Raising a lower bound with T1 and T2 operators, a few at a time: one C–C σ bond and two C–H σ bonds of isopentane with its C2–H10 bond stretched to 2.15 Å

Isopentane (C₅H₁₂, SMILES CCC(C)C, with its heavy atoms numbered from the left), with its C2–H10 bond stretched from 1.09 to 2.15 Å. Bond lengths in Å: C2–C3 1.53; C2–H9 1.09. We keep 6 electrons in 6 localized RHF/6-31G orbitals, and freeze the other 36. Filled in the mean field: 1 = σ(C2–C3), 2 = σ(C2–H9), 3 = σ(C2–H10). Empty: 4 = σ*(C2–H10), 5 = σ*(C2–C3), 6 = σ*(C2–H9).

Let a_p and b_p remove an up and a down electron from orbital p, and E_pq = a_p†a_q + b_p†b_q. Then H = Σ h_pq E_pq + ½ Σ (pq|rs) (E_pq E_rs − δ_qr E_ps) is defined by these rounded integrals, with h_pq = h_qp and (pq|rs) = (qp|rs) = (rs|pq). Any others are set to zero. That can drop small repulsion integrals, apart from their mean field, which we add to h. With that and the rounding, this H is only a model of the active space. Energies are in millihartree.
h11 = −2817, h22 = −2788, h33 = −1973, h44 = −2081, h55 = −1864, h66 = −1898, h12 = −161, h13 = −47, h14 = −12, h15 = −288, h16 = −48, h23 = −38, h24 = −15, h25 = −52, h26 = −279, h34 = −416, h35 = −43, h36 = −20, h45 = −19, h46 = −15, h56 = −4
(11|11) = 689, (11|22) = 408, (11|33) = 303, (11|44) = 395, (11|55) = 628, (11|66) = 412, (22|22) = 694, (22|33) = 305, (22|44) = 398, (22|55) = 405, (22|66) = 641, (33|33) = 442, (33|44) = 434, (33|55) = 295, (33|66) = 300, (44|44) = 496, (44|55) = 388, (44|66) = 395, (55|55) = 623, (55|66) = 409, (66|66) = 640
(12|12) = 16, (13|13) = 13, (14|14) = 24, (15|15) = 154, (16|16) = 20, (23|23) = 14, (24|24) = 27, (25|25) = 19, (26|26) = 160, (34|34) = 153, (35|35) = 11, (36|36) = 11, (45|45) = 23, (46|46) = 22, (56|56) = 20
(11|12) = 17, (11|15) = 11, (11|24) = −12, (11|25) = 31, (11|26) = 95, (11|34) = 120, (11|35) = 29, (11|36) = −8, (11|46) = −24, (22|12) = 22, (22|14) = −13, (22|15) = 94, (22|16) = 29, (22|23) = −8, (22|34) = 123, (22|36) = 26, (22|45) = −28, (22|56) = 10, (33|13) = 18, (33|14) = 19, (33|15) = 52, (33|23) = 18, (33|24) = 20, (33|26) = 52, (33|34) = −36, (33|45) = 15, (33|46) = 11, (33|56) = −9, (44|12) = 10, (44|13) = 16, (44|14) = 13, (44|15) = 90, (44|23) = 14, (44|24) = 14, (44|26) = 93, (44|34) = 37, (44|56) = −11, (55|12) = 11, (55|15) = −10, (55|25) = 25, (55|26) = 96, (55|34) = 117, (55|35) = 26, (55|45) = −10, (55|46) = −19, (66|12) = 14, (66|14) = −8, (66|15) = 99, (66|16) = 21, (66|23) = −10, (66|26) = −9, (66|34) = 123, (66|36) = 22, (66|45) = −23
(12|15) = 11, (12|16) = 15, (12|25) = 15, (12|26) = 10, (12|56) = 14, (13|14) = 16, (13|15) = 15, (13|24) = 8, (13|45) = 14, (14|23) = 8, (14|24) = 12, (14|35) = 11, (14|45) = 21, (15|26) = 43, (15|34) = 43, (15|35) = −8, (15|56) = −8, (16|25) = 13, (16|56) = 18, (23|24) = 18, (23|26) = 14, (23|46) = 13, (24|36) = 11, (24|45) = 8, (24|46) = 21, (25|56) = 16, (26|34) = 44, (26|36) = −10, (26|56) = −9, (34|35) = 13, (34|36) = 8, (34|45) = −12, (35|45) = 12, (36|46) = 13

E₀ is the lowest energy of this finite-basis H for 6 electrons with total spin 0. ⟨H⟩ is linear in the moments γ_pq = ⟨E_pq⟩ and Γ(pq|rs) = ⟨E_pq E_rs⟩ − δ_qr γ_ps, the spin-free one- and two-electron reduced density matrices (RDMs). As H is real, we can take the state to be real, with γ_pq = γ_qp and Γ(pq|rs) = Γ(rs|pq) = Γ(qp|sr). Minimizing ⟨H⟩ over all values of the moments that meet a chosen set of necessary conditions is a semidefinite program, and gives a lower bound (the variational 2-RDM method, or bootstrap).

Our operators are the excitations E_pq, the triplet excitations M_pq = √6 b_p†a_q, the singlet pairs S_pq = b_q a_p + b_p a_q, the triplet pairs T_pq = √6 a_q a_p, the hole pairs S† and T†, and c_p = √2 a_p and c†. The square roots only clear fractions. Averaging a state over all directions of its spin leaves γ and Γ unchanged, so we always do so, for trial states too. Then γ and Γ determine the averages of our operators' products, through ⟨a_p†a_q⟩ = γ_pq/2, ⟨a_p†b_r†b_s a_q⟩ = [2Γ(pq|rs) + Γ(ps|rq)]/6 and ⟨a_p†a_r†a_s a_q⟩ = [Γ(pq|rs) − Γ(ps|rq)]/6, and the same with a and b exchanged.

The N-representability conditions that we impose are:
- Sum rules, two for the number of electrons and one for the total spin: Σ γ_pp = 6, Σ_r Γ(pq|rr) = 5γ_pq and Σ_r Γ(pr|rq) = −γ_pq.
- The square O†O has ⟨O†O⟩ ≥ 0 for every real combination O of the operators in a chosen basis, so that their moment matrix ⟨A†B⟩ is positive semidefinite. It has a block for each type of operator, and the constant 1 counts as type E. Complete blocks give the P (S, T), Q (S†, T†) and G (E, M) conditions.

For a cubic operator O, the three-body terms cancel in the anticommutator {O†, O} = O†O + OO†, which we take as its square. So ⟨{O†, O}⟩ ≥ 0 is one more condition on the same moments (Erdahl). Cubic operators in the basis get blocks of their own, with entries ⟨{A†, B}⟩. The blocks Ec and Ma hold the products E_pq c_r (spin 1/2) and M_pq a_r (spin 3/2), and if complete they give the T2 condition. Sc and Ta hold S_pq c_r (spin 1/2) and T_pq a_r (spin 3/2), and give T1. Not all are independent, as S_pq c_r + S_qr c_p + S_rp c_q = 0.

This H is small enough to diagonalize, so we do that first. To make a trial state, we take the main kets of the exact lowest state, and optimize and round their amplitudes. This trial state, which we don't normalize, gives an upper bound. In its kets, pq creates the singlet pair a_p†b_q† + a_q†b_p†, and pp creates a_p†b_p†.
ψ = 1000|11 22 33⟩ − 287|11 22 44⟩ − 91|11 33 66⟩ − 84|22 33 55⟩ + 53|11 22 34⟩ − 32|11 22 45⟩ + 27|11 44 66⟩ + 25|22 44 55⟩ − 24|11 22 46⟩ + 19|11 23 46⟩ − 19|15 26 33⟩ + 18|13 22 45⟩ − 12|11 33 44⟩ − 11|16 25 33⟩ + 10|11 26 44⟩ − 10|22 33 44⟩ + 9|15 22 44⟩ − 8|11 26 34⟩ − 8|15 22 34⟩ − 8|22 33 66⟩ + 8|33 55 66⟩ − 7|11 23 66⟩ − 7|11 33 55⟩ + 7|12 33 44⟩ − 6|11 22 55⟩ − 6|12 33 55⟩ − 6|12 33 66⟩ + 6|15 26 44⟩ + 5|11 22 36⟩ − 5|11 22 66⟩ − 5|11 26 33⟩ − 5|11 34 66⟩ − 5|13 22 55⟩ − 5|15 22 33⟩ − 5|22 34 55⟩ + 4|11 22 35⟩ − 3|11 22 56⟩ − 3|11 24 33⟩ + 3|11 45 66⟩ + 3|16 25 44⟩ − 3|22 33 45⟩ + 3|22 35 44⟩ − 3|44 55 66⟩ − 2|11 23 44⟩ − 2|11 23 45⟩ − 2|11 33 46⟩ + 2|11 36 44⟩ + 2|11 44 55⟩ − 2|13 22 46⟩ − 2|13 45 66⟩ + 2|14 22 55⟩ + 2|22 33 56⟩ + 2|22 44 66⟩ + 2|22 46 55⟩ − 2|23 46 55⟩ + |11 24 66⟩ + |11 26 45⟩ + |12 34 56⟩ + |12 44 55⟩ + |12 44 66⟩ + |15 34 66⟩ − |15 44 66⟩ + |26 34 55⟩ − |26 44 55⟩
Its energy is U ≈ −9435.901, and its correlation energy, counted from its first ket, is 83. The orbitals hold 1.98, 1.98, 1.83, 0.16, 0.02 and 0.02 electrons, each rounded separately. By the gap we mean U minus the lower bound, and by a gain or loss a rise or fall of the lower bound. We also use E₀ to judge our progress and decide when to stop.

We start with every linear and quadratic operator in the basis. The bound is then −9441.23.

At each step we look for single operators or small groups that would rule out the current minimizer, and shortlist them, mainly by cheap estimates that use ψ. We try each candidate by solving again, and keep the one that raises the bound most per operator. Those that we show or work through are picked afterwards: the winner, and a sample that favours large gains and violations. Choices are made before rounding, and ties or very near ties are broken arbitrarily. Gains, losses and computed bounds follow from the rounded gaps, so a very small gain or loss shows as zero. Moments, matrix entries, weights and other diagnostics are each rounded from unrounded values, so they can disagree in the last digits, or show as zero when small. Numbers are computed in floating point unless they are called proved. Proved bounds are rounded outwards, and the windows between them come from the printed numbers, as do percentages. By the minimizer we mean the optimal moments, taken near their analytic centre if they aren't unique.

The dual solution is a certificate: it writes ⟨H⟩ as the bound plus nonnegative terms, such as weighted squares. A term's slack is its value in ψ, so the slacks add up to the gap and show where the bound, or ψ, falls short. In a tight certificate, an operator's square can therefore have a large weight only if the operator nearly annihilates ψ. A certificate's split into squares isn't unique, so squares that we quote in different places can come from different splits.

Step 1. The gap is 5.33. We try 32 candidates, and show 6.
Slack in each block or other part of the certificate, leaving out any that rounds to zero: E 2.7, M 1.1, S 0.6, S† 0.5, T 0.3, T† 0.1.
The off-diagonal moments that lower the minimizer's energy most, relative to ψ, are Γ(15|15) = −0.184 (−0.167 in ψ; coefficient 154 in ⟨H⟩, counting every term with this moment), Γ(26|26) = −0.194 (−0.180 in ψ; coefficient 160 in ⟨H⟩), Γ(34|34) = −0.531 (−0.524 in ψ; coefficient 153 in ⟨H⟩) and Γ(14|24) = −0.05 (−0.01 in ψ; coefficient 24 in ⟨H⟩).
Gains from some candidates: E23c5, E31c4, E31c5 and E45c5 → 0.09; M13a5, M23a6 and M33a4 → 0.16; M43a4, M43a5, M43a6, M51a4 and M62a6 → 0.41; S12c5, S13c4, S14c3 and S33c5 → 0.07; S12c6, S23c4, S24c3, S25c6 and S33c6 → 0.11; S16c5 → 0.01.
A larger group can help where its members can't. So when progress is slow, we may also add many of a block's operators at once, and repeatedly drop those that the certificate needs least. Of the groups along the way that are small enough for one step (never over 14) and keep over 15% of the gain that the pruning starts with, we take the one that gains most per operator. Blocks that are hardly violated or lack fewer than four operators are left out. A dash means that the operators added gain too little to be worth pruning, or that pruning left no such group. In blocks Ec, Ma and Sc the pruning starts from only 64 of the missing operators.
block | lowest eigenvalue if complete | missing operators | gain from all | group left by pruning | its gain | per operator
Ec | −0.030 | 216 | 5.12 | – | – | –
Ma | −0.028 | 90 | 4.22 | M13a4, M23a4, M31a5, M32a6, M34a5, M34a6, M41a3, M42a3, M43a5, M43a6, M51a4, M51a5, M62a4, M62a6 | 1.07 | 0.076
Sc | −0.028 | 90 | 4.19 | S11c4, S11c6, S12c4, S12c5, S13c5, S16c5, S22c4, S22c6, S23c6, S25c6, S33c5, S45c1, S46c2, S66c4 | 1.38 | 0.10
Ta | −0.0092 | 20 | 0.24 | T13a5, T15a6, T23a6, T25a6, T34a5, T34a6, T35a6 | 0.16 | 0.023
We keep S11c4, S11c6, S12c4, S12c5, S13c5, S16c5, S22c4, S22c6, S23c6, S25c6, S33c5, S45c1, S46c2 and S66c4.

In tables, O combines the new operators, and perhaps some already in the basis, so that its square has a negative average at the minimizer.

Steps 2 and 3, showing only what we keep:
step | gap | add | O | ⟨{O†, O}⟩ | in ψ | gain
2 | 3.95 | S33c4 | S33c4 − 0.1 S11c4 − 0.1 S12c4 − 0.1 S22c4 + 0.1 S33c5 | −0.0078 | 0.012 | 0.27
3 | 3.68 | S55c4 | S13c5 − 0.2 S45c1 + 0.1 S11c4 − 0.02 S55c4 | −0.0016 | 0.0023 | 0.16

If a square averages to −v at the minimizer, forcing it up to zero should raise the bound by about kv²/2, where k is its stiffness. A new operator often gains more than that, since it allows other squares too. One extra solve gives the stiffness of every square: 1/k = gᵀ(∇²Φ)⁻¹g, where g is the gradient of that average with respect to the independent moments, and Φ = −μ Σ log det is the interior-point solver's barrier, summed over the blocks and scalar inequalities, at the central path's point with μ = gap/200.

Step 4. The gap is 3.52. We try 30 candidates, and show 10.
Terms with most slack, taking at most one from each block: the square of E22 + 0.92 E66 + 0.75 E44 − 3.39 + … with weight 206 has 0.36; the square of M44 + 0.81 M55 − 0.49 M26 − 0.48 M22 + … with weight 33 has 0.32.
Off the diagonal, the energy is lowered most by Γ(15|15) = −0.176 (−0.167 in ψ; coefficient 154 in ⟨H⟩), Γ(15|34) = −0.078 (−0.062 in ψ; coefficient 86 in ⟨H⟩) and Γ(26|34) = −0.078 (−0.064 in ψ; coefficient 88 in ⟨H⟩).
add | lowest eigenvector of the enlarged matrix | eigenvalue −v | eigenvector's square in ψ | k | kv²/2 | gain
S12c6 | 0.6 S12c5 + 0.4 S12c6 + 0.4 S33c4 − 0.3 S16c5 + … | −0.0017 | 0.0036 | 16000 | 0.02 | 0.05
S14c5, S24c5, S34c1 | 0.7 S14c5 − 0.4 S12c5 + 0.3 S13c5 + 0.3 S24c5 + … | −0.0062 | 0.0042 | 3000 | 0.06 | 0.11
S23c4 | 0.6 S33c4 − 0.5 S23c4 − 0.4 S23c6 + 0.3 S46c2 + … | −0.0045 | 0.0030 | 4200 | 0.04 | 0.07
S26c3 | 0.6 S23c6 + 0.5 S26c3 + 0.3 S16c5 − 0.3 S33c4 + … | −0.0015 | 0.0016 | 15000 | 0.02 | 0.03
S33c6 | 0.9 S33c4 − 0.2 S13c5 − 0.1 S22c6 + 0.1 S33c6 + … | −0.0039 | 0.0034 | 7100 | 0.05 | 0.09
S36c2 | 0.8 S36c2 − 0.4 S23c6 − 0.3 S16c5 + 0.2 S33c4 + … | −0.0028 | 0.0021 | 4100 | 0.02 | 0.03
S44c6 | 0.9 S33c4 + 0.3 S23c6 − 0.2 S22c6 − 0.03 S44c6 + … | −0.0037 | 0.0027 | 8800 | 0.06 | 0.11
S56c4 | 0.6 S12c5 − 0.6 S13c5 − 0.4 S22c6 − 0.011 S56c4 + … | −0.00041 | 0.0021 | 150000 | 0.01 | 0.03
T13a4, T23a4, T23a6 | 0.7 T23a4 − 0.5 T13a4 + 0.5 T23a6 | −0.0066 | 0.0028 | 4000 | 0.09 | 0.10
T14a5, T15a6, T25a6 | 0.7 T15a6 + 0.5 T25a6 + 0.5 T14a5 | −0.0066 | 0.0028 | 4000 | 0.09 | 0.10
We keep S44c6, which takes three electrons from σ*(C2–H10) and σ*(C2–H9).

Step 5. The gap is 3.41. We try 48 candidates, and show 9.
The minimizer has γ44 = 0.167 (0.164 in ψ) and γ66 = 0.0236 (0.0215 in ψ). For A = T24a6 and B = T12a6,
⟨{A†, A}⟩ = 6 − 3γ22 − 3γ44 − 3γ66 + Γ(22|44) + Γ(22|66) − Γ(24|42) − Γ(26|62) + Γ(44|66) − Γ(46|64) = −0.0001
⟨{A†, B}⟩ = 3γ14 + Γ(12|24) − Γ(14|22) − Γ(14|66) + Γ(16|64) = −0.0052, ⟨{B†, B}⟩ = 6 − 3γ11 − 3γ22 − 3γ66 + Γ(11|22) + Γ(11|66) − Γ(12|21) − Γ(16|61) + Γ(22|66) − Γ(26|62) = 0.007
So O = A + 0.5B has ⟨{O†, O}⟩ = −0.0036, against 0.0026 in ψ.
Adding T12a6 and T24a6 would give the enlarged matrix the lowest eigenvalue −0.0028, whose eigenvector's square has stiffness 3800, which suggests a gain of 0.01. They gain 0.02, though neither helps alone.
Other candidates:
add | eigenvector | −v | in ψ | k | kv²/2 | gain
S23c4 | 0.6 S23c6 − 0.5 S33c4 + 0.5 S23c4 − 0.3 S46c2 + … | −0.0032 | 0.0022 | 8400 | 0.04 | 0.08
S26c3 | 0.6 S23c6 + 0.6 S26c3 − 0.3 S13c5 + 0.3 S16c5 + … | −0.0017 | 0.0014 | 17000 | 0.02 | 0.04
S34c2 | 0.6 S33c4 − 0.6 S23c6 + 0.4 S46c2 + 0.3 S34c2 + … | −0.0024 | 0.0029 | 8300 | 0.02 | 0.07
S36c2 | 0.8 S36c2 − 0.4 S23c6 − 0.2 S16c5 + 0.2 S13c5 + … | −0.0035 | 0.0021 | 3900 | 0.02 | 0.04
T13a4, T23a4, T23a6 | 0.7 T23a4 − 0.6 T13a4 + 0.5 T23a6 | −0.0064 | 0.0028 | 3800 | 0.08 | 0.08
T13a5, T15a6, T25a6 | 0.7 T15a6 + 0.6 T25a6 − 0.4 T13a5 | −0.0054 | 0.0030 | 3900 | 0.06 | 0.06
T13a5, T23a5 | T13a5 − 0.2 T23a5 | −0.0031 | 0.0024 | 3100 | 0.01 | 0.03
T15a6, T25a6 | 0.8 T15a6 + 0.6 T25a6 | −0.0043 | 0.0033 | 4000 | 0.04 | 0.04
We keep S23c4, which takes three electrons from σ(C2–H9), σ(C2–H10) and σ*(C2–H10).

Step 6. The gap is 3.33. We try 48 candidates, and show 10.
The minimizer has γ44 = 0.1671 (0.1638 in ψ) and Γ(12|33) = 0.013 (0.004 in ψ; coefficient 0 in ⟨H⟩). For A = T23a4 and B = T13a4,
⟨{A†, A}⟩ = 6 − 3γ22 − 3γ33 − 3γ44 + Γ(22|33) + Γ(22|44) − Γ(23|32) − Γ(24|42) + Γ(33|44) − Γ(34|43) = 0.000
⟨{A†, B}⟩ = −3γ12 + Γ(12|33) + Γ(12|44) − Γ(13|32) − Γ(14|42) = 0.0062, ⟨{B†, B}⟩ = 6 − 3γ11 − 3γ33 − 3γ44 + Γ(11|33) + Γ(11|44) − Γ(13|31) − Γ(14|41) + Γ(33|44) − Γ(34|43) = 0.003
So O = A − 0.8B has ⟨{O†, O}⟩ = −0.0080, against 0.0054 in ψ.
Adding T13a4 and T23a4 would give eigenvalue −0.0046 and stiffness 3900, so we expect 0.04. They gain 0.05, though neither helps alone.
Other candidates:
add | eigenvector | −v | in ψ | k | kv²/2 | gain
M12a3, M22a3, M42a6 | 0.8 M22a3 − 0.6 M42a6 + 0.3 M12a3 | −0.0029 | 0.0051 | 3100 | 0.01 | 0.01
S14c5, S24c5 | 0.8 S14c5 − 0.4 S12c5 + 0.3 S24c5 − 0.2 S16c5 + … | −0.0054 | 0.0056 | 3600 | 0.05 | 0.07
S26c3 | 0.6 S23c6 + 0.6 S26c3 − 0.3 S33c4 − 0.3 S13c5 + … | −0.0019 | 0.0015 | 14000 | 0.03 | 0.04
S35c6 | 0.7 S22c6 − 0.6 S23c6 − 0.3 S13c5 − 0.07 S35c6 + … | −0.0015 | 0.0022 | 12000 | 0.01 | 0.04
S36c2 | 0.8 S36c2 − 0.4 S23c6 + 0.2 S33c4 + 0.2 S13c5 + … | −0.0040 | 0.0021 | 3500 | 0.03 | 0.04
S36c5 | 0.7 S13c5 + 0.6 S23c6 − 0.3 S22c6 − 0.06 S36c5 + … | −0.0011 | 0.0022 | 33000 | 0.02 | 0.05
S44c1 | 0.7 S13c5 − 0.5 S33c4 − 0.4 S45c1 + 0.05 S44c1 + … | −0.00088 | 0.0017 | 41000 | 0.02 | 0.05
S44c3 | 0.8 S33c4 + 0.5 S44c3 − 0.2 S23c4 + 0.2 S46c2 + … | −0.0026 | 0.0025 | 6100 | 0.02 | 0.04
S44c5 | 0.6 S33c4 − 0.5 S12c5 + 0.4 S13c5 − 0.06 S44c5 + … | −0.0019 | 0.0028 | 10000 | 0.02 | 0.06
We keep S44c5, which takes three electrons from σ*(C2–H10) and σ*(C2–C3).

Step 7. The gap is 3.27. We try 48 candidates, and show 8.
Slack by part: E 1.46, M 0.69, S 0.15, S† 0.24, T 0.17, T† 0.04, Sc 0.52.
The minimizer has Γ(14|33) = −0.010 (0.000 in ψ; coefficient 38 in ⟨H⟩) and γ55 = 0.0217 (0.0196 in ψ). For A = T13a5 and B = T34a5,
⟨{A†, A}⟩ = 6 − 3γ11 − 3γ33 − 3γ55 + Γ(11|33) + Γ(11|55) − Γ(13|31) − Γ(15|51) + Γ(33|55) − Γ(35|53) = 0.0003
⟨{A†, B}⟩ = 3γ14 + Γ(13|34) − Γ(14|33) − Γ(14|55) + Γ(15|54) = 0.0055, ⟨{B†, B}⟩ = 6 − 3γ33 − 3γ44 − 3γ55 + Γ(33|44) + Γ(33|55) − Γ(34|43) − Γ(35|53) + Γ(44|55) − Γ(45|54) = 0.007
So O = A − 0.6B has ⟨{O†, O}⟩ = −0.0038, against 0.0033 in ψ.
Adding T13a5 and T34a5 would give eigenvalue −0.0028 and stiffness 3700, so we expect 0.01. They gain 0.01, though neither helps alone.
Other candidates:
add | eigenvector | −v | in ψ | k | kv²/2 | gain
M12a3, M22a3, M42a6 | 0.8 M22a3 − 0.6 M42a6 + 0.3 M12a3 | −0.0030 | 0.0053 | 3200 | 0.01 | 0.01
S11c5 | 0.9 S11c5 + 0.2 S16c5 − 0.2 S22c6 + 0.1 S23c6 + … | −0.0026 | 0.0022 | 7800 | 0.03 | 0.04
S15c6 | 0.5 S16c5 + 0.4 S15c6 + 0.4 S25c6 − 0.4 S23c6 + … | −0.00087 | 0.0026 | 29000 | 0.01 | 0.02
S26c3 | 0.6 S23c6 + 0.6 S26c3 − 0.3 S33c4 − 0.3 S13c5 + … | −0.0018 | 0.0013 | 15000 | 0.02 | 0.04
S36c2 | 0.8 S36c2 − 0.4 S23c6 + 0.2 S33c4 − 0.2 S16c5 + … | −0.0037 | 0.0020 | 3600 | 0.02 | 0.04
S44c1 | 0.7 S13c5 − 0.5 S33c4 − 0.4 S45c1 + 0.05 S44c1 + … | −0.00080 | 0.0016 | 48000 | 0.02 | 0.05
T15a6, T24a6, T25a6 | 0.8 T15a6 + 0.6 T25a6 − 0.3 T24a6 | −0.0050 | 0.0031 | 4400 | 0.06 | 0.06
We keep S44c1, which takes three electrons from σ(C2–C3) and σ*(C2–H10).

Step 8. The gap is 3.22. We try 49 candidates, and show 8.
The minimizer has γ44 = 0.1670 (0.1638 in ψ) and Γ(12|33) = 0.013 (0.004 in ψ; coefficient 0 in ⟨H⟩). For A = T23a4, B = T13a4 and C = T13a5,
⟨{A†, A}⟩ = 6 − 3γ22 − 3γ33 − 3γ44 + Γ(22|33) + Γ(22|44) − Γ(23|32) − Γ(24|42) + Γ(33|44) − Γ(34|43) = 0.001
⟨{A†, B}⟩ = −3γ12 + Γ(12|33) + Γ(12|44) − Γ(13|32) − Γ(14|42) = 0.0067, ⟨{B†, B}⟩ = 6 − 3γ11 − 3γ33 − 3γ44 + Γ(11|33) + Γ(11|44) − Γ(13|31) − Γ(14|41) + Γ(33|44) − Γ(34|43) = 0.003
⟨{A†, C}⟩ = Γ(12|54) − Γ(14|52) = 0.002, ⟨{B†, C}⟩ = −3γ45 + Γ(11|45) − Γ(14|51) + Γ(33|45) − Γ(34|53) = −0.001, ⟨{C†, C}⟩ = 6 − 3γ11 − 3γ33 − 3γ55 + Γ(11|33) + Γ(11|55) − Γ(13|31) − Γ(15|51) + Γ(33|55) − Γ(35|53) = 0
So O = A − 0.8B − 0.4C has ⟨{O†, O}⟩ = −0.010, against 0.0056 in ψ.
Adding T13a4, T13a5 and T23a4 would give eigenvalue −0.0054 and stiffness 4500, so we expect 0.07. They gain 0.07, though none of them helps alone.
Other candidates:
add | eigenvector | −v | in ψ | k | kv²/2 | gain
M12a3, M22a3, M63a6 | 0.9 M22a3 − 0.3 M63a6 + 0.3 M12a3 | −0.0028 | 0.0050 | 5500 | 0.02 | 0.03
S11c5 | 0.9 S11c5 + 0.2 S16c5 − 0.2 S22c6 + 0.1 S23c6 + … | −0.0025 | 0.0022 | 8100 | 0.03 | 0.04
S14c6, S24c6, S36c2 | 0.8 S24c6 − 0.4 S36c2 + 0.3 S23c6 + 0.2 S14c6 + … | −0.0066 | 0.0034 | 4300 | 0.09 | 0.16
S15c2 | 0.7 S22c6 + 0.5 S13c5 − 0.3 S15c2 − 0.3 S12c5 + … | −0.00078 | 0.0015 | 36000 | 0.01 | 0.03
S24c6, S36c2 | 0.6 S36c2 − 0.6 S24c6 − 0.4 S23c6 − 0.2 S16c5 + … | −0.0054 | 0.0021 | 3900 | 0.06 | 0.09
S36c2 | 0.8 S36c2 − 0.4 S23c6 + 0.2 S33c4 − 0.2 S16c5 + … | −0.0034 | 0.0020 | 3900 | 0.02 | 0.03
T15a6, T25a6 | 0.8 T15a6 + 0.6 T25a6 | −0.0048 | 0.0033 | 4000 | 0.05 | 0.05
We keep S14c6, S24c6 and S36c2. Since S14c6 takes an electron from the nearly empty σ*(C2–H9), and its adjoint puts an electron into the nearly full σ(C2–C3), both nearly annihilate ψ, and its square averages to only 0.034 there. The new certificate has S14c6 in the square of S24c6 + 0.65 S12c5 − 0.31 S36c2 + 0.3 S14c6 + …, with weight 22, and its cross terms with S14c6 supply 13 of the coefficient 28 of Γ(12|66) in ⟨H⟩.

Step 9. The gap is 3.06. We try 48 candidates, and show 11.
(a) The minimizer has Γ(12|22) = 0.0036 (0.0013 in ψ; coefficient 44 in ⟨H⟩) and Γ(25|52) = −0.0199 (−0.0192 in ψ; coefficient 19 in ⟨H⟩). For A = E25c1, B = E25c2 and C = E22c5,
⟨{A†, A}⟩ = 2γ22 − Γ(11|22) + Γ(11|55) + 2Γ(25|52) = 0.0012
⟨{A†, B}⟩ = −Γ(12|22) + Γ(12|55) = −0.0010, ⟨{B†, B}⟩ = 2γ22 − Γ(22|22) + Γ(22|55) + 2Γ(25|52) = 1.9785
⟨{A†, C}⟩ = −Γ(12|22) + Γ(15|52) = −0.0050, ⟨{B†, C}⟩ = −γ22 − Γ(22|22) = −3.9498, ⟨{C†, C}⟩ = 2γ22 + 2Γ(22|22) = 7.900
So O = A + 0.69B + 0.34C has ⟨{O†, O}⟩ = −0.0016, against 0.0054 in ψ.
Adding E22c5, E25c1 and E25c2 would give eigenvalue −0.0012 and stiffness 12000, so we expect 0.01. They gain 0.01.
(b) The minimizer has Γ(11|46) = 0.031 (0.026 in ψ; coefficient −48 in ⟨H⟩) and Γ(11|36) = 0.024 (0.013 in ψ; coefficient −16 in ⟨H⟩). For A = S14c5, B = S16c5, C = S13c5 and D = S44c1,
⟨{A†, A}⟩ = 4 − 2γ11 − 2γ44 − 2γ55 + 2Γ(11|44) + Γ(11|55) + 2Γ(14|41) + Γ(44|55) = 0.0022
⟨{A†, B}⟩ = −2γ46 + 2Γ(11|46) + 2Γ(14|61) + Γ(46|55) = 0.0028, ⟨{B†, B}⟩ = 4 − 2γ11 − 2γ55 − 2γ66 + Γ(11|55) + 2Γ(11|66) + 2Γ(16|61) + Γ(55|66) = 0.0018
⟨{A†, C}⟩ = −2γ34 + 2Γ(11|34) + 2Γ(13|41) + Γ(34|55) = −0.0053, ⟨{B†, C}⟩ = −2γ36 + 2Γ(11|36) + 2Γ(13|61) + Γ(36|55) = −0.0003, ⟨{C†, C}⟩ = 4 − 2γ11 − 2γ33 − 2γ55 + 2Γ(11|33) + Γ(11|55) + 2Γ(13|31) + Γ(33|55) = 0.012
⟨{A†, D}⟩ = 2γ45 + 2Γ(14|51) − 2Γ(44|45) = −0.034, ⟨{B†, D}⟩ = −2Γ(45|46) = −0.003, ⟨{C†, D}⟩ = −2Γ(34|54) = 0.005, ⟨{D†, D}⟩ = 8 − 4γ11 − 8γ44 + 4Γ(11|44) + 4Γ(44|44) = 0.65
So O = A − 0.6B + 0.3C + 0.05D has ⟨{O†, O}⟩ = −0.0039, against 0.0033 in ψ.
Adding S14c5 would give eigenvalue −0.0045 and stiffness 3900, so we expect 0.04. It gains 0.07.
Gains from other candidates: M22a4, M33a4 and M54a5 → 0.03; S11c5, S34c1 and S35c1 → 0.11; S15c4 → 0.07; S25c1 → 0.04; S35c1 → 0.05; S56c4 → 0.05; T13a4 and T23a4 → 0.03; T13a5, T14a5 and T25a6 → 0.03; T13a5 and T23a5 → 0.02.
We keep S14c5, which takes three electrons from σ(C2–C3), σ*(C2–H10) and σ*(C2–C3). Since S14c5 takes an electron from the nearly empty σ*(C2–C3), and its adjoint puts an electron into the nearly full σ(C2–C3), both nearly annihilate ψ, and its square averages to only 0.0040 there. The new certificate has S14c5 in the square of S24c6 + 0.63 S14c5 + 0.58 S22c6 + 0.48 S13c5 + …, with weight 24, and its cross terms with S14c5 supply 29 of the coefficient 32 of Γ(13|41) in ⟨H⟩.

Step 10. The gap is 2.987. We try 50 candidates, and show 7.
(a) The minimizer has γ55 = 0.0217 (0.0196 in ψ). For A = S11c5, B = S11c4, C = S44c5 and D = S55c4,
⟨{A†, A}⟩ = 8 − 8γ11 − 4γ55 + 4Γ(11|11) + 4Γ(11|55) = 0.0090
⟨{A†, B}⟩ = −4γ45 + 4Γ(11|45) = 0.0697, ⟨{B†, B}⟩ = 8 − 8γ11 − 4γ44 + 4Γ(11|11) + 4Γ(11|44) = 0.688
⟨{A†, C}⟩ = 4Γ(14|14) = −0.130, ⟨{B†, C}⟩ = −4Γ(14|15) = 0.03, ⟨{C†, C}⟩ = 8 − 8γ44 − 4γ55 + 4Γ(44|44) + 4Γ(44|55) = 7.24
⟨{A†, D}⟩ = −4Γ(14|15) = 0.028, ⟨{B†, D}⟩ = 4Γ(15|15) = −0.70, ⟨{C†, D}⟩ = 4γ45 − 4Γ(44|45) − 4Γ(45|55) = 0.00, ⟨{D†, D}⟩ = 8 − 4γ44 − 8γ55 + 4Γ(44|55) + 4Γ(55|55) = 7.27
So O = A − 0.12B + 0.02C − 0.02D has ⟨{O†, O}⟩ = −0.0018, against 0.0023 in ψ.
Adding S11c5 would give eigenvalue −0.0030 and stiffness 5800, so we expect 0.026. It gains 0.046.
(b) The minimizer has γ44 = 0.168 (0.164 in ψ) and γ14 = −0.0022 (0.0006 in ψ; coefficient −24 in ⟨H⟩). For A = T24a6 and B = T12a6,
⟨{A†, A}⟩ = 6 − 3γ22 − 3γ44 − 3γ66 + Γ(22|44) + Γ(22|66) − Γ(24|42) − Γ(26|62) + Γ(44|66) − Γ(46|64) = −0.0003
⟨{A†, B}⟩ = 3γ14 + Γ(12|24) − Γ(14|22) − Γ(14|66) + Γ(16|64) = −0.0054, ⟨{B†, B}⟩ = 6 − 3γ11 − 3γ22 − 3γ66 + Γ(11|22) + Γ(11|66) − Γ(12|21) − Γ(16|61) + Γ(22|66) − Γ(26|62) = 0.006
So O = A + 0.6B has ⟨{O†, O}⟩ = −0.0046, against 0.0033 in ψ.
Adding T12a6 and T24a6 would give eigenvalue −0.0033 and stiffness 4100, so we expect 0.022. They gain 0.021, and separately they gain 0.000 and 0.000.
Gains from other candidates: M11a4 and M54a5 → 0.016; S11c5, S26c1, S34c1 and S35c1 → 0.190; S33c6 → 0.030; S34c5, S35c4 and S44c3 → 0.104; S35c6 → 0.044.
We keep S11c5, S26c1, S34c1 and S35c1.

Step 11. The gap is 2.797. We try 49 candidates, and show 8.
add | eigenvector | −v | in ψ | k | kv²/2 | gain
M11a2, M21a2, M61a6 | 0.7 M21a2 + 0.7 M11a2 + 0.3 M61a6 | −0.0026 | 0.0056 | 5200 | 0.018 | 0.017
S14c2 | 0.4 S35c1 − 0.4 S13c5 + 0.4 S26c1 + 0.1 S14c2 + … | −0.0021 | 0.0039 | 13000 | 0.029 | 0.058
S24c5 | 0.9 S14c5 + 0.3 S24c5 − 0.2 S12c5 − 0.2 S25c6 + … | −0.0026 | 0.0042 | 7000 | 0.024 | 0.040
S34c5 | 0.6 S16c5 + 0.5 S34c5 + 0.4 S12c5 − 0.3 S25c6 + … | −0.0028 | 0.0033 | 4700 | 0.018 | 0.025
S55c1 | 0.6 S55c1 − 0.5 S13c5 − 0.4 S14c5 + 0.3 S35c1 + … | −0.0026 | 0.0019 | 7400 | 0.025 | 0.060
S56c1, S56c2 | 0.6 S56c1 + 0.4 S56c2 − 0.4 S16c5 − 0.3 S25c6 + … | −0.0037 | 0.0055 | 7200 | 0.049 | 0.099
S56c4 | 0.5 S13c5 − 0.4 S12c5 + 0.4 S23c6 + 0.015 S56c4 + … | −0.00071 | 0.0015 | 100000 | 0.025 | 0.053
T14a5, T24a5 | T14a5 + 0.2 T24a5 | −0.0035 | 0.0024 | 4200 | 0.026 | 0.031
We keep S55c1, which takes three electrons from σ(C2–C3) and σ*(C2–C3). The new certificate has S55c1 in the square of S11c5 − 0.85 S13c5 + 0.72 S16c5 + 0.56 S55c1 + 0.32 S35c1 + …, with weight 17, and its cross terms with S55c1 supply 46 of the coefficient 58 of Γ(11|35) in ⟨H⟩.

Step 12. The gap is 2.737. We try 49 candidates, and show 8.
add | eigenvector | −v | in ψ | k | kv²/2 | gain
S12c6 | 0.6 S12c6 − 0.3 S22c6 + 0.3 S26c1 − 0.3 S36c2 + … | −0.0019 | 0.0018 | 11000 | 0.020 | 0.057
S16c2 | 0.7 S16c2 + 0.4 S22c6 + 0.3 S36c2 + 0.2 S35c1 + … | −0.0021 | 0.0021 | 7100 | 0.016 | 0.057
S24c5 | 0.9 S14c5 + 0.3 S24c5 − 0.2 S12c5 − 0.2 S25c6 + … | −0.0026 | 0.0040 | 7200 | 0.024 | 0.042
S34c5 | 0.6 S16c5 + 0.6 S34c5 + 0.4 S12c5 − 0.3 S25c6 + … | −0.0031 | 0.0033 | 4500 | 0.022 | 0.028
S45c3 | 0.5 S16c5 − 0.4 S33c4 + 0.4 S35c1 − 0.3 S45c3 + … | −0.0011 | 0.0027 | 20000 | 0.012 | 0.026
S66c5 | 0.6 S12c5 − 0.6 S11c5 + 0.2 S16c5 − 0.014 S66c5 + … | −0.0012 | 0.0013 | 36000 | 0.026 | 0.049
T13a6, T23a6 | T23a6 − 0.2 T13a6 | −0.0033 | 0.0025 | 4200 | 0.023 | 0.029
T14a5, T24a5 | T14a5 + 0.2 T24a5 | −0.0033 | 0.0025 | 4200 | 0.023 | 0.029
We keep S12c6, which takes three electrons from σ(C2–C3), σ(C2–H9) and σ*(C2–H9). The new certificate has S12c6 in the square of S12c6 + 0.73 S33c4 − 0.65 S16c5 + 0.65 S25c6 + …, with weight 20, and its cross terms with S12c6 supply 53 of the coefficient 188 of Γ(15|22) in ⟨H⟩.

Step 13. The gap is 2.680. We try 31 candidates, and show 9.
add | eigenvector | −v | in ψ | k | kv²/2 | gain
S13c4 | 0.6 S13c4 − 0.5 S12c5 + 0.4 S22c6 + 0.2 S13c5 + … | −0.0014 | 0.0016 | 15000 | 0.015 | 0.032
S14c2 | 0.5 S26c1 + 0.4 S34c1 − 0.4 S36c2 + 0.09 S14c2 + … | −0.0016 | 0.0027 | 25000 | 0.032 | 0.056
S14c3 | 0.6 S12c5 + 0.5 S14c3 − 0.4 S22c6 + 0.3 S34c1 + … | −0.0012 | 0.0013 | 22000 | 0.016 | 0.032
S22c5 | 0.7 S12c6 + 0.4 S22c6 + 0.3 S12c5 + 0.2 S22c5 + … | −0.0036 | 0.0029 | 9200 | 0.060 | 0.097
S34c5 | 0.6 S16c5 + 0.6 S34c5 − 0.3 S25c6 + 0.3 S12c5 + … | −0.0037 | 0.0034 | 5100 | 0.035 | 0.052
S35c4 | 0.5 S16c5 − 0.5 S35c4 − 0.4 S25c6 − 0.3 S35c1 + … | −0.0018 | 0.0023 | 15000 | 0.024 | 0.038
S36c5 | 0.6 S14c5 + 0.5 S11c5 + 0.3 S23c6 − 0.07 S36c5 + … | −0.0013 | 0.0028 | 15000 | 0.013 | 0.033
S55c6 | 0.5 S12c6 − 0.4 S12c5 + 0.4 S13c5 − 0.016 S55c6 + … | −0.00085 | 0.0035 | 41000 | 0.015 | 0.028
T14a5, T24a5 | T14a5 + 0.2 T24a5 | −0.0027 | 0.0024 | 4300 | 0.016 | 0.019
We keep S22c5, which takes three electrons from σ(C2–H9) and σ*(C2–C3).

Step 14. The gap is 2.583. We try 48 candidates, and show 10.
Off the diagonal, the energy is lowered most by Γ(15|15) = −0.174 (−0.167 in ψ; coefficient 154 in ⟨H⟩), γ12 = 0.0055 (0.0023 in ψ; coefficient −322 in ⟨H⟩), Γ(26|34) = −0.076 (−0.064 in ψ; coefficient 88 in ⟨H⟩) and Γ(26|26) = −0.185 (−0.180 in ψ; coefficient 160 in ⟨H⟩).
add | eigenvector | −v | in ψ | k | kv²/2 | gain
M11a2, M21a2, M61a6 | 0.7 M11a2 + 0.7 M21a2 + 0.3 M61a6 | −0.0015 | 0.0057 | 6600 | 0.007 | 0.007
S15c2 | 0.5 S12c5 + 0.4 S15c2 − 0.4 S13c5 + 0.3 S12c6 + … | −0.0012 | 0.0021 | 25000 | 0.018 | 0.058
S24c5 | 0.9 S14c5 + 0.3 S24c5 − 0.3 S12c5 − 0.1 S25c6 + … | −0.0026 | 0.0038 | 9300 | 0.031 | 0.062
S33c6 | 0.5 S23c6 − 0.4 S24c6 − 0.4 S23c4 − 0.2 S33c6 + … | −0.0024 | 0.0037 | 5700 | 0.016 | 0.050
S34c5 | 0.7 S16c5 + 0.5 S34c5 − 0.3 S25c6 + 0.3 S12c5 + … | −0.0042 | 0.0033 | 4700 | 0.041 | 0.076
S35c4 | 0.5 S16c5 − 0.5 S35c4 − 0.4 S25c6 − 0.3 S35c1 + … | −0.0022 | 0.0024 | 13000 | 0.031 | 0.056
S35c6 | 0.6 S22c6 − 0.4 S11c5 − 0.3 S14c5 − 0.06 S35c6 + … | −0.0012 | 0.0025 | 18000 | 0.013 | 0.033
S66c3 | 0.7 S22c6 − 0.5 S36c2 − 0.4 S46c2 − 0.06 S66c3 + … | −0.0014 | 0.0018 | 23000 | 0.023 | 0.039
S66c5 | 0.6 S12c5 − 0.4 S22c6 − 0.4 S12c6 − 0.019 S66c5 + … | −0.0012 | 0.0021 | 48000 | 0.035 | 0.064
T13a6, T23a6 | T23a6 − 0.2 T13a6 | −0.0031 | 0.0023 | 4500 | 0.022 | 0.030
We keep S34c5, which takes three electrons from σ(C2–H10), σ*(C2–H10) and σ*(C2–C3). To see why S34c5 and S44c5 go together, note that (S34c5)†|11 22 34⟩ = −(S44c5)†|11 22 33⟩. These kets have amplitudes 53 and 1000 in ψ, so they cancel in the adjoint of S34c5 + 0.053 S44c5. Its square averages to 0.013 in ψ, against 0.034 for S34c5 alone. The new certificate has S34c5 in the square of S25c6 − 0.81 S16c5 − 0.48 S12c5 − 0.33 S34c5 + …, with weight 29.

Step 15. The gap is 2.507. We try 49 candidates, and show 7.
Terms with most slack: the square of E34 + 0.68 E15 + 0.67 E26 + 1.14 + … with weight 84 has 0.29; the square of S25c6 − 0.86 S16c5 − 0.39 S23c6 + 0.38 S26c1 + … with weight 34 has 0.24.
add | eigenvector | −v | in ψ | k | kv²/2 | gain
S13c4, S33c6 | 0.5 S13c4 + 0.4 S23c4 − 0.3 S23c6 + 0.3 S33c5 + … | −0.0041 | 0.0039 | 3900 | 0.033 | 0.110
S15c2 | 0.5 S15c2 + 0.4 S12c5 − 0.3 S13c5 + 0.3 S12c6 + … | −0.0015 | 0.0029 | 19000 | 0.021 | 0.067
S24c5 | 0.8 S14c5 + 0.3 S24c5 − 0.3 S12c5 − 0.2 S36c2 + … | −0.0025 | 0.0040 | 10000 | 0.031 | 0.067
S33c6 | 0.4 S23c4 − 0.4 S23c6 − 0.4 S34c1 + 0.3 S33c6 + … | −0.0025 | 0.0037 | 6800 | 0.021 | 0.065
T13a4, T23a4 | 0.8 T23a4 − 0.7 T13a4 | −0.0011 | 0.0033 | 5400 | 0.003 | 0.005
T14a5, T24a5 | T14a5 + 0.2 T24a5 | −0.0028 | 0.0022 | 4300 | 0.017 | 0.025
T23a6, T34a6, T35a6 | 0.8 T23a6 − 0.6 T34a6 − 0.08 T35a6 | −0.0032 | 0.0019 | 4700 | 0.024 | 0.033
We keep S15c2, which takes three electrons from σ(C2–C3), σ(C2–H9) and σ*(C2–C3). The new certificate has S15c2 in the square of S12c6 + 0.77 S12c5 − 0.49 S22c6 + 0.46 S15c2 + …, with weight 44.

Step 16. The gap is 2.440. We try 48 candidates, and show 6.
Slack by part: E 1.03, M 0.19, S 0.10, S† 0.10, T 0.03, T† 0.08, Sc 0.91.
add | eigenvector | −v | in ψ | k | kv²/2 | gain
S14c2 | 0.5 S34c1 − 0.4 S15c2 − 0.4 S14c5 + 0.1 S14c2 + … | −0.0018 | 0.0030 | 28000 | 0.045 | 0.067
S24c1 | 0.5 S34c1 − 0.4 S15c2 − 0.4 S14c5 − 0.1 S24c1 + … | −0.0018 | 0.0030 | 28000 | 0.045 | 0.067
S25c4 | 0.7 S14c5 + 0.3 S33c4 − 0.3 S24c6 − 0.2 S25c4 + … | −0.0012 | 0.0032 | 21000 | 0.015 | 0.035
S33c6 | 0.4 S23c4 + 0.4 S24c6 − 0.4 S34c1 + 0.3 S33c6 + … | −0.0028 | 0.0036 | 6200 | 0.024 | 0.062
S36c5 | 0.5 S11c5 + 0.5 S14c5 − 0.4 S34c5 − 0.1 S36c5 + … | −0.0024 | 0.0028 | 8100 | 0.023 | 0.061
T12a4, T12a5, T14a5 | 0.8 T14a5 − 0.6 T12a5 + 0.09 T12a4 | −0.0034 | 0.0020 | 4900 | 0.028 | 0.037
We keep S14c2, which takes three electrons from σ(C2–C3), σ(C2–H9) and σ*(C2–H10).

Step 17. The gap is 2.373. We try 52 candidates, and show 11.
(a) The minimizer has γ44 = 0.168 (0.164 in ψ) and Γ(14|41) = −0.1644 (−0.1618 in ψ; coefficient 24 in ⟨H⟩). For A = S14c5, B = S24c5, C = S13c5 and D = S44c1,
⟨{A†, A}⟩ = 4 − 2γ11 − 2γ44 − 2γ55 + 2Γ(11|44) + Γ(11|55) + 2Γ(14|41) + Γ(44|55) = 0.00341
⟨{A†, B}⟩ = −2γ12 + 2Γ(12|44) + Γ(12|55) + 2Γ(14|42) = −0.0093, ⟨{B†, B}⟩ = 4 − 2γ22 − 2γ44 − 2γ55 + 2Γ(22|44) + Γ(22|55) + 2Γ(24|42) + Γ(44|55) = 0.0360
⟨{A†, C}⟩ = −2γ34 + 2Γ(11|34) + 2Γ(13|41) + Γ(34|55) = −0.0019, ⟨{B†, C}⟩ = 2Γ(12|34) + 2Γ(14|32) = −0.0015, ⟨{C†, C}⟩ = 4 − 2γ11 − 2γ33 − 2γ55 + 2Γ(11|33) + Γ(11|55) + 2Γ(13|31) + Γ(33|55) = 0.011
⟨{A†, D}⟩ = 2γ45 + 2Γ(14|51) − 2Γ(44|45) = −0.0332, ⟨{B†, D}⟩ = 2Γ(15|42) = 0.000, ⟨{C†, D}⟩ = −2Γ(34|54) = 0.005, ⟨{D†, D}⟩ = 8 − 4γ11 − 8γ44 + 4Γ(11|44) + 4Γ(44|44) = 0.67
So O = A + 0.3B + 0.2C + 0.05D has ⟨{O†, O}⟩ = −0.0010, against 0.0043 in ψ.
Adding S24c5 would give eigenvalue −0.0023 and stiffness 11000, so we expect 0.029. It gains 0.062.
(b) The minimizer has γ66 = 0.0232 (0.0215 in ψ). For A = T23a6 and B = T13a6,
⟨{A†, A}⟩ = 6 − 3γ22 − 3γ33 − 3γ66 + Γ(22|33) + Γ(22|66) − Γ(23|32) − Γ(26|62) + Γ(33|66) − Γ(36|63) = −0.0006
⟨{A†, B}⟩ = −3γ12 + Γ(12|33) + Γ(12|66) − Γ(13|32) − Γ(16|62) = 0.0107, ⟨{B†, B}⟩ = 6 − 3γ11 − 3γ33 − 3γ66 + Γ(11|33) + Γ(11|66) − Γ(13|31) − Γ(16|61) + Γ(33|66) − Γ(36|63) = 0.053
So O = A − 0.2B has ⟨{O†, O}⟩ = −0.0028, against 0.0021 in ψ.
Adding T13a6 and T23a6 would give eigenvalue −0.0026 and stiffness 4200, so we expect 0.014. They gain 0.018, and separately they gain 0.000 and 0.001.
Gains from other candidates: S13c4 and S33c6 → 0.123; S13c4, S33c6 and S44c2 → 0.175; S15c6 → 0.027; S33c6 → 0.061; S35c4 → 0.031; S36c4 → 0.040; S45c3 → 0.031; S55c6 → 0.060; T14a5, T24a5 and T25a6 → 0.026.
We keep S24c5, which takes three electrons from σ(C2–H9), σ*(C2–H10) and σ*(C2–C3).

Step 18. The gap is 2.311. We try 31 candidates, and show 7.
add | eigenvector | −v | in ψ | k | kv²/2 | gain
S13c4 | 0.7 S13c4 − 0.3 S12c5 − 0.3 S16c5 + 0.3 S33c5 + … | −0.0020 | 0.0029 | 10000 | 0.020 | 0.046
S13c4, S33c6 | 0.6 S13c4 + 0.4 S23c4 + 0.3 S33c5 − 0.3 S34c1 + … | −0.0055 | 0.0043 | 3800 | 0.057 | 0.137
S23c5 | 0.5 S13c5 + 0.4 S23c6 − 0.3 S12c5 + 0.2 S23c5 + … | −0.0013 | 0.0023 | 22000 | 0.019 | 0.052
S33c6 | 0.5 S34c1 − 0.4 S23c4 − 0.4 S24c6 − 0.3 S33c6 + … | −0.0029 | 0.0037 | 7500 | 0.032 | 0.083
S35c4 | 0.4 S33c4 − 0.4 S35c4 − 0.4 S22c6 + 0.3 S23c6 + … | −0.0011 | 0.0021 | 23000 | 0.014 | 0.036
S66c3 | 0.7 S22c6 − 0.5 S36c2 − 0.4 S46c2 − 0.07 S66c3 + … | −0.0015 | 0.0020 | 19000 | 0.021 | 0.036
T13a4, T23a4 | 0.7 T23a4 − 0.7 T13a4 | −0.0013 | 0.0034 | 6300 | 0.005 | 0.006
We keep S33c6, which takes three electrons from σ(C2–H10) and σ*(C2–H9).

Step 19. The gap is 2.228. We try 30 candidates, and show 7.
add | eigenvector | −v | in ψ | k | kv²/2 | gain
S13c4 | 0.7 S13c4 + 0.3 S23c4 + 0.3 S33c5 − 0.2 S12c5 + … | −0.0029 | 0.0033 | 6400 | 0.027 | 0.054
S24c3 | 0.5 S24c3 + 0.4 S34c1 + 0.4 S24c6 + 0.3 S14c5 + … | −0.0020 | 0.0019 | 14000 | 0.028 | 0.070
S44c2 | 0.6 S23c4 − 0.3 S13c5 − 0.3 S24c6 − 0.08 S44c2 + … | −0.0016 | 0.0018 | 18000 | 0.023 | 0.059
S46c5 | 0.6 S13c5 + 0.4 S11c5 − 0.3 S35c1 − 0.024 S46c5 + … | −0.0014 | 0.0026 | 19000 | 0.019 | 0.044
S56c2, S66c1 | 0.7 S56c2 + 0.4 S35c1 − 0.3 S16c5 + 0.2 S36c2 + … | −0.0030 | 0.0022 | 8600 | 0.039 | 0.103
S56c4 | 0.5 S13c5 − 0.3 S36c2 + 0.3 S23c6 + 0.019 S56c4 + … | −0.0011 | 0.0012 | 45000 | 0.027 | 0.063
T13a6, T23a6 | T23a6 − 0.2 T13a6 | −0.0014 | 0.0015 | 4900 | 0.005 | 0.005
We keep S24c3, which takes three electrons from σ(C2–H9), σ(C2–H10) and σ*(C2–H10). The new certificate has S24c3 in the square of S12c5 − 0.64 S12c6 + 0.59 S15c2 − 0.56 S24c3 + …, with weight 23.

At steps 3, 6 and 16 we also tried adding many operators at once and pruning them, but got no better small group. With 37 operators added, the bound is −9438.059 and the gap is 2.158. We stop here to keep the program small.

To judge what completing one block would gain, we can add up kv²/2 over the negative eigenvectors that it would have at the last minimizer:
block | lowest eigenvalue | Σ kv²/2 | gain
Ec | −0.011 | 4.2 | 1.951
Ma | −0.0091 | 1.2 | 1.194
Sc | −0.0086 | 0.66 | 1.020
Ta | −0.0036 | 0.15 | 0.140
Completing every cubic block would leave a gap of 0.206.

A cheaper search takes the candidate with the highest score per operator at each step, without trying the others. Let −v be the lowest eigenvalue that the candidate's block would have at the minimizer, and s the average in ψ of that eigenvector's square. To offset the factors √6, we divide the violations in blocks Ma and Ta by 1.5 before comparing them. From the same start, each score picks up to 14 operators, and stops sooner if it finds no candidate that fits. These are its picks, and the gap after each:
By the violation v: S12c6, S23c4, S24c3 and S33c6 → 5.24; S25c6 → 5.22; S22c6 → 5.14; S22c4 → 5.03; S23c6 → 4.96; S11c6 → 4.84; S66c4 → 4.72; S46c2 → 4.59; S22c5 → 4.51; S24c6 → 4.47; S14c6 → 4.38.
By the relative violation v/(v + s): T14a5 → 5.33; T24a6 → 5.29; T13a4 → 5.26; T15a6 → 5.24; T12a4 → 5.22; T12a5 → 5.21; T12a6 → 5.18; T23a4 → 5.16; T13a5 → 5.14; S16c5 → 5.13; T23a6 → 5.12; S25c6 → 5.09; S24c6 → 5.08; S14c5 → 5.06.
By their product v²/(v + s): S12c6, S23c4, S24c3 and S33c6 → 5.24; S25c6 → 5.22; S22c6 → 5.14; S22c4 → 5.03; S23c6 → 4.96; S11c6 → 4.84; S66c4 → 4.72; S24c6 → 4.69; S26c4 → 4.57; S22c5 → 4.47; S14c6 → 4.38.
By the estimate kv²/2, capped at gap × v/(v + s): M43a4, M43a5, M43a6 and M62a6 → 5.09; M51a5 → 4.77; M24a6 → 4.65; M14a5 → 4.51; M11a2 and M21a2 → 4.28; M51a4 → 4.15; M62a4 → 4.09; M42a6 → 4.01; M41a5 → 3.89; M24a5 → 3.77.
The search above, which also added many operators at once and pruned them, left 3.95 after 14 operators.

The sum-of-squares certificate for the conditions that we chose, rounded to rational numbers and verified in exact arithmetic, proves E₀ ≥ −9438.059. These are some of its main squares:
weight | operator | slack
91 | E34 − 0.49 E33 − 0.37 E44 + 0.88 + … | 0.22
66 | S33† + 0.31 S23† + 0.3 S12† + 0.3 S13† + … | 0.04
84 | S12c6 − 0.58 S11c5 + 0.36 S26c1 − 0.22 S23c4 + … | 0.14
68 | S12c5 + 0.42 S15c2 + 0.31 S23c6 + 0.22 S33c4 + … | 0.12
64 | S13c5 + 0.74 S23c6 − 0.3 S36c2 − 0.29 S35c1 + … | 0.10
41 | S22c6 − 0.49 S11c5 − 0.36 S23c6 − 0.33 S34c1 + … | 0.06
The sum E33 + E44 counts the electrons in σ(C2–H10) and σ*(C2–H10) together, and that number fluctuates much less than its parts: its variance is 0.0047 in ψ, against 0.30 for E33 alone.

With the trial state, we have proved −9438.059 ≤ E₀ ≤ −9435.900, a window of 2.159, or 2.6% of ψ's correlation energy. Our earlier diagonalization gave E₀ ≈ −9436.017, so the lower bound is off by 2.042 and the upper by 0.117.